A two-dimensional trion with unlike holes: a lower bound from the local energy, built term by term

Particles 1, 2 and 3 move in the xy plane with masses 10, 20 and 1 and charges 1, 1 and −1, and their centre of mass is at rest. The distances of 1 and 2 from 3 are a and b, and from each other u. Throughout, ∇² stands for Σ∇ᵢ²/mᵢ and ∇f·∇g for Σ∇ᵢf·∇ᵢg/mᵢ, summed over the moving particles. E is the ground-state energy. In units with ħ = 1, in which the Coulomb energy of unit charges at unit distance is 1,
  H = −∇²/2 + V, with V = −1/a − 1/b + 1/u.
A large variational calculation gives E ≈ −2.29484 (computed), and the continuum starts at −40/21. The task is to prove a lower bound without a basis set.

The configurations are |a − b| ≤ u ≤ a + b. The cosines of the triangle's angles at 1, 2 and 3 are c₁ = (a² + u² − b²)/(2au), c₂ = (b² + u² − a²)/(2bu) and c = (a² + b² − u²)/(2ab). The lowest state is unique and has no nodes, so it is a function of a, b and u. With Δ = ∇²,
  |∇a|² = 11/10, |∇b|² = 21/20, |∇u|² = 3/20, ∇a·∇b = c, ∇a·∇u = c₁/10, ∇b·∇u = c₂/20, Δa = 11/(10a), Δb = 21/(20b), Δu = 3/(20u).

The local energy of φ = exp(−S) is
  W = Hφ/φ = V + ΔS/2 − |∇S|²/2.
For any state ψ of this form, integration by parts gives ⟨ψ|H − W|ψ⟩ = ∫|∇ψ − ψ∇φ/φ|²/2 ≥ 0, so E ≥ inf W (Barta's inequality). Here S must be finite inside the region. It may have cusps, but no kink across a surface, which would add a delta function to W. W is concave in the coefficients of S, so optimizing them is a convex problem with one constraint for each configuration, and only a few constraints are active. Adding a multiple of f to S changes W at the rate Δf/2 − ∇S·∇f. It can raise the best bound by at most its coefficient times the sum of these rates, weighted by the active constraints' Lagrange multipliers. Limits are for ε → 0⁺. Where W diverges, the constraint is that its leading coefficient is not negative, and the rates are those of that coefficient. The rates use the printed coefficients. Multipliers and optimized values are only computed. The multipliers add up to 1, apart from those where W diverges, and negligible ones are left out. “Proved” means that W ≥ the bound, with its denominators cleared, was verified rigorously for all configurations by Bernstein subdivision. Proved bounds are rounded down, and the gaps and their percentages come from the bounds and E as printed.

Start with S = αa + βb + γu, for which
  W = (11α − 20)/(20a) + (21β − 40)/(40b) + (3γ + 40)/(40u) − 11α²/20 − 21β²/40 − 3γ²/40 − αβc − αγc₁/10 − βγc₂/20.
With γ = 0, β = 1.91 and α = 1.82, E ≥ −7.3 is proved, which leaves a gap of 5.0 to the computed E.
At the optimum, the active constraints are:
  (1) a = 1/ε + 1, b = 1, u = 1/ε (particle 1 far away, in line on the same side of 3): W → −11α²/20 − αβ − αγ/10 − 21β²/40 + βγ/20 − 3γ²/40 + 21β/40 − 1, multiplier 0.5
  (2) a = 1, b = 1/ε + 1, u = 1/ε (particle 2 far away, in line on the same side of 3): W → −11α²/20 − αβ + αγ/10 − 21β²/40 − βγ/20 − 3γ²/40 + 11α/20 − 1, multiplier 0.5
  (3) a = 1 + ε, b = ε, u = 1 (particle 2 at 3, in line on the same side of 3): εW → 21β/40 − 1, multiplier 6.8
  (4) a = ε, b = 1 + ε, u = 1 (particle 1 at 3, in line on the same side of 3): εW → 0.55α − 1, multiplier 6.6
Constraint (1) lies on a = 1/ε + ℓ, b = ℓ, u = 1/ε for some ℓ, where
  W → (21β − 40)/(40ℓ) − 3(2α/3 − β/3 + γ)²/40 − 31(α + β)²/60.

Each new term comes from a scan of simple ones, with constants sized from the variational wave function. Every candidate in turn is added, with all the coefficients roughly optimized, and one is picked by how much of the gap it closes, with a penalty for a long Δf. The other candidates shown are sampled afterwards, favouring those that gain, but leaving out any that beat it or nearly tie. Pairs of the candidates shown are tried too, though some may be skipped. A pair is kept only if it looks clearly better than those tried that include the term picked and have no tiny coefficient. The search also tries dropping a term that it added earlier, or changing any constant in it. These tries are reported only when they are adopted.

Round 1. About 180 candidates are tried for a term δf, including these:
  f = b²/(a + u), Δf = 21/(5(a + u)) − 11b²/(10a(a + u)²) − 3b²/(20u(a + u)²) − b(20c + c₂)/(5(a + u)²) + b²(25 + 4c₁)/(10(a + u)³).
  f = a²/(b + u), Δf = 22/(5(b + u)) − 21a²/(20b(b + u)²) − 3a²/(20u(b + u)²) − 2a(10c + c₁)/(5(b + u)²) + a²(12 + c₂)/(5(b + u)³).
  f = (a − b)/(0.5 + a + b), Δf = 11/(10a(0.5 + a + b)) − 21/(20b(0.5 + a + b)) − 11(a − b)/(10a(0.5 + a + b)²) − 21(a − b)/(20b(0.5 + a + b)²) − 1/(10(0.5 + a + b)²) + (43 + 40c)(a − b)/(10(0.5 + a + b)³).
  f = a²/(5 + b + u), Δf = 22/(5(5 + b + u)) − 21a²/(20b(5 + b + u)²) − 3a²/(20u(5 + b + u)²) − 2a(10c + c₁)/(5(5 + b + u)²) + a²(12 + c₂)/(5(5 + b + u)³).
With all the coefficients optimized again:
  f | rates at (1), (2), (3), (4) | weighted sum | best δ | bound
  b²/(a + u) | 0, −4.4, 0, −0.55 | −5.8 | −0.20 | −6.6
  a²/(b + u) | −4.4, 0, −0.53, 0 | −5.8 | −0.22 | −6.5
  (a − b)/(0.5 + a + b) | 0, 0, −0.583, 0.611 | 0.068 | no gain (meaning under about 1% of what is left to gain)
  a²/(5 + b + u) | −4.4, 0, −0.015, 0 | −2.3 | no gain
Keep a²/(b + u), so that S = αa + βb + γu + δa²/(b + u).
With δ = −0.2, γ = 0.9, β = 1.73 and α = 1.82, E ≥ −6.6 is proved, which leaves a gap of 4.3.
At the optimum, the active constraints are:
  (1) a = 1/ε, b = 1/ε² + 1/ε, u = 1/ε² (both far away, in line on the same side of 3): W → −11α²/20 − αβ + αγ/10 − 21β²/40 − βγ/20 − 3γ²/40, multiplier 1
  (2) a = ε, b = 1 + ε, u = 1 (particle 1 at 3, in line on the same side of 3): εW → 0.55α − 1, multiplier 5.9
  (3) a = ε, b = 0.096ε, u = 1.096ε (both at 3, in line on opposite sides of 3): the coefficient of 1/ε in W, multiplier 0.67

Round 2. About 180 candidates are tried for a term ηf, including these:
  f = 1/(0.5 + a + b), Δf = −11/(10a(0.5 + a + b)²) − 21/(20b(0.5 + a + b)²) + (43 + 40c)/(10(0.5 + a + b)³).
  f = u²/(2 + a + b + u), Δf = 3/(5(2 + a + b + u)) − 11u²/(10a(2 + a + b + u)²) − 21u²/(20b(2 + a + b + u)²) − u(15 + 8c₁ + 4c₂)/(20(2 + a + b + u)²) + u²(23 + 20c + 2c₁ + c₂)/(5(2 + a + b + u)³).
  f = (b − u)²/(0.2 + a), Δf = 21(b − u)/(10b(0.2 + a)) − 3(b − u)/(10u(0.2 + a)) + (12 − c₂)/(5(0.2 + a)) − 11(b − u)²/(10a(0.2 + a)²) + 2(b − u)(c₁ − 10c)/(5(0.2 + a)²) + 11(b − u)²/(5(0.2 + a)³).
  f = ln(1 − a + b + u), Δf = −11/(10a(1 − a + b + u)) + 21/(20b(1 − a + b + u)) + 3/(20u(1 − a + b + u)) − (23 − 20c − 2c₁ + c₂)/(10(1 − a + b + u)²).
  f = b²/(5 + a + b + u), Δf = 21/(5(5 + a + b + u)) − 11b²/(10a(5 + a + b + u)²) − 3b²/(20u(5 + a + b + u)²) − b(105 + 80c + 4c₂)/(20(5 + a + b + u)²) + b²(23 + 20c + 2c₁ + c₂)/(5(5 + a + b + u)³).
  f = ln(1 + a + b + u), Δf = 11/(10a(1 + a + b + u)) + 21/(20b(1 + a + b + u)) + 3/(20u(1 + a + b + u)) − (23 + 20c + 2c₁ + c₂)/(10(1 + a + b + u)²).
With all the coefficients optimized again:
  f | rates at (1), (2), (3) | weighted sum | best η | bound
  1/(0.5 + a + b) | 0, −0.24, −24 | −17 | −0.29 | −4.7
  u²/(2 + a + b + u) | 1.8, −0.034, 0 | 1.6 | 0.50 | −6.2
  (b − u)²/(0.2 + a) | −3.6, 0, 0 | −3.6 | −0.052 | −6.4
  ln(1 − a + b + u) | 0, −0.18, 5.0 | 2.3 | 1.2 | −6.4
  b²/(5 + a + b + u) | −1.8, −0.011, 0 | −1.9 | −3.2 | −5.5
  ln(1 + a + b + u) | 0, 0.18, 6.1 | 5.1 | 0.94 | −4.9
Keep 1/(0.5 + a + b), so that S = αa + βb + γu + δa²/(b + u) + η/(0.5 + a + b).
With η = −0.3, δ = −0.76, γ = 1, β = 1.15 and α = 1.87, E ≥ −4.8 is proved, which leaves a gap of 2.5.
At the optimum, the active constraints are:
  (1) a = 0.114, b = 0.681, u = 0.567 (in line on the same side of 3): multiplier 0.51
  (2) a = 1/ε, b = 1/ε² + 1/ε, u = 1/ε² (both far away, in line on the same side of 3): W → −11α²/20 − αβ + αγ/10 − 21β²/40 − βγ/20 − 3γ²/40, multiplier 0.32
  (3) a = 0.27, b = 0.07, u = 0.3 (109° apart as seen from 3): multiplier 0.17
  (4) a = 1/ε + ε, b = ε, u = 1/ε (particle 2 at 3, particle 1 far away, in line on the same side of 3): εW → 21β/40 − 21δ/40 − 1, multiplier 2.5

Round 3. About 180 candidates are tried for a term ζf, including these:
  f = u²/(0.5 + a + b)², Δf = 3/(5(0.5 + a + b)²) − 11u²/(5a(0.5 + a + b)³) − 21u²/(10b(0.5 + a + b)³) − 2u(2c₁ + c₂)/(5(0.5 + a + b)³) + 3u²(43 + 40c)/(10(0.5 + a + b)⁴).
  f = (a − b)²/(0.3 + u), Δf = 11(a − b)/(5a(0.3 + u)) − 21(a − b)/(10b(0.3 + u)) + (43 − 40c)/(10(0.3 + u)) − 3(a − b)²/(20u(0.3 + u)²) + (a − b)(c₂ − 2c₁)/(5(0.3 + u)²) + 3(a − b)²/(10(0.3 + u)³).
  f = abu/(1 + a + b + u)².
  f = ln(5 + b + u), Δf = 21/(20b(5 + b + u)) + 3/(20u(5 + b + u)) − (12 + c₂)/(10(5 + b + u)²).
  f = ln(0.5 + b + u), Δf = 21/(20b(0.5 + b + u)) + 3/(20u(0.5 + b + u)) − (12 + c₂)/(10(0.5 + b + u)²).
With all the coefficients optimized again:
  f | rates at (1), (2), (3), (4) | weighted sum | best ζ | bound
  u²/(0.5 + a + b)² | 2.0, 0, −1.5, 0 | 0.77 | 0.080 | −4.64
  (a − b)²/(0.3 + u) | −5.4, −0.021, 1.6, −1.1 | −5.2 | −0.44 | −3.15
  abu/(1 + a + b + u)² | 0.050, −0.78, 0.10, 0.13 | 0.12 | 0.73 | −4.63
  ln(5 + b + u) | −0.41, 0, 1.0, 0 | −0.039 | no gain
  ln(0.5 + b + u) | −1.63, 0, 5.65, 0 | 0.13 | no gain
Keep (a − b)²/(0.3 + u), so that S = αa + βb + γu + δa²/(b + u) + η/(0.5 + a + b) + ζ(a − b)²/(0.3 + u).
With ζ = −0.44, η = −0.2, δ = 0.01, γ = 0.6, β = 1.27 and α = 1.17, E ≥ −3.16 is proved, which leaves a gap of 0.87.
At the optimum, the active constraints are:
  (1) a = 1.01/ε, b = 1.03/ε, u = 0.04/ε (both far away, 2° apart as seen from 3): multiplier 0.35
  (2) a = 0.11, b = 0.365, u = 0.359 (78° apart as seen from 3): multiplier 0.34
  (3) a = 0.379, b = 0.102, u = 0.363 (73° apart as seen from 3): multiplier 0.31

Round 4. The term a²/(b + u) now adds little, as the others alone can reach −3.15.
Drop it, so that S = αa + βb + γu + η/(0.5 + a + b) + ζ(a − b)²/(0.3 + u).
With ζ = −0.43, η = −0.2, γ = 0.6, β = 1.27 and α = 1.17, E ≥ −3.17 is proved, which leaves a gap of 0.88.
At the optimum, the active constraints are:
  (1) a = 1.01/ε, b = 1.03/ε, u = 0.04/ε (both far away, 2° apart as seen from 3): multiplier 0.34
  (2) a = 0.377, b = 0.106, u = 0.363 (74° apart as seen from 3): multiplier 0.34
  (3) a = 0.106, b = 0.366, u = 0.358 (77° apart as seen from 3): multiplier 0.32

Round 5. About 180 candidates are tried for a term δf, including these:
  f = ln(1 + a² + b²), Δf = (43 + a² + 2b² + 20u²)/(5(1 + a² + b²)²).
  f = 1/(5 + b + u), Δf = −21/(20b(5 + b + u)²) − 3/(20u(5 + b + u)²) + (12 + c₂)/(5(5 + b + u)³).
  f = ln(1 + a² + b² + u²), Δf = (46 + 3a² + 6b² + 60u²)/(5(1 + a² + b² + u²)²).
  f = 1/(2 + b + u), Δf = −21/(20b(2 + b + u)²) − 3/(20u(2 + b + u)²) + (12 + c₂)/(5(2 + b + u)³).
  f = ln(5 + a² + b² + u²), Δf = (230 + 3a² + 6b² + 60u²)/(5(5 + a² + b² + u²)²).
  f = ab/(5 + a + b + u).
With all the coefficients optimized again:
  f | rates at (1), (2), (3) | weighted sum | best δ | bound
  ln(1 + a² + b²) | 0, 1.9, 2.1 | 1.3 | 0.25 | −2.94
  1/(5 + b + u) | 0, −0.085, 0.011 | −0.025 | −6.7 | −3.01
  ln(1 + a² + b² + u²) | 0, 1.8, 2.0 | 1.3 | 0.53 | −2.82
  1/(2 + b + u) | 0, −0.37, 0.082 | −0.10 | −1.5 | −3.04
  ln(5 + a² + b² + u²) | 0, 0.50, 0.53 | 0.34 | 0.37 | −3.05
  ab/(5 + a + b + u) | −1.3, 0.20, 0.20 | −0.31 | −0.68 | −3.00
Keep ln(1 + a² + b² + u²), so that S = αa + βb + γu + η/(0.5 + a + b) + ζ(a − b)²/(0.3 + u) + δ ln(1 + a² + b² + u²).
With δ = 0.5, ζ = −0.54, η = −0.23, γ = 0.06, β = 1.06 and α = 0.96, E ≥ −2.83 is proved, which leaves a gap of 0.54.

So far, S = 0.96a + 1.06b + 0.06u − 0.23/(0.5 + a + b) − 0.54(a − b)²/(0.3 + u) + 0.5 ln(1 + a² + b² + u²)
gives E ≥ −2.83. The gap is 11% of the first one, and 140% of the binding energy. Optimized, all the terms give −2.82, and leaving out one that was added earlier would give:
  without 1/(0.5 + a + b): −7.2
  without (a − b)²/(0.3 + u): −7.2

The search went further. Those steps are left out, as each gained little or was not proved, but they did lead to a better bound. The best one proved is E ≥ −2.71, which leaves a gap of 0.42, and comes from
  S = 1.01a + 1.07b − 0.5u − 0.21/(0.5 + a + b) − 0.54(a − b)²/(0.3 + u) + 1.15 ln(1 + a² + b² + u²) − 0.6 ln(1 + a² + b²) + 0.013(u − a)²/(0.2 + b)².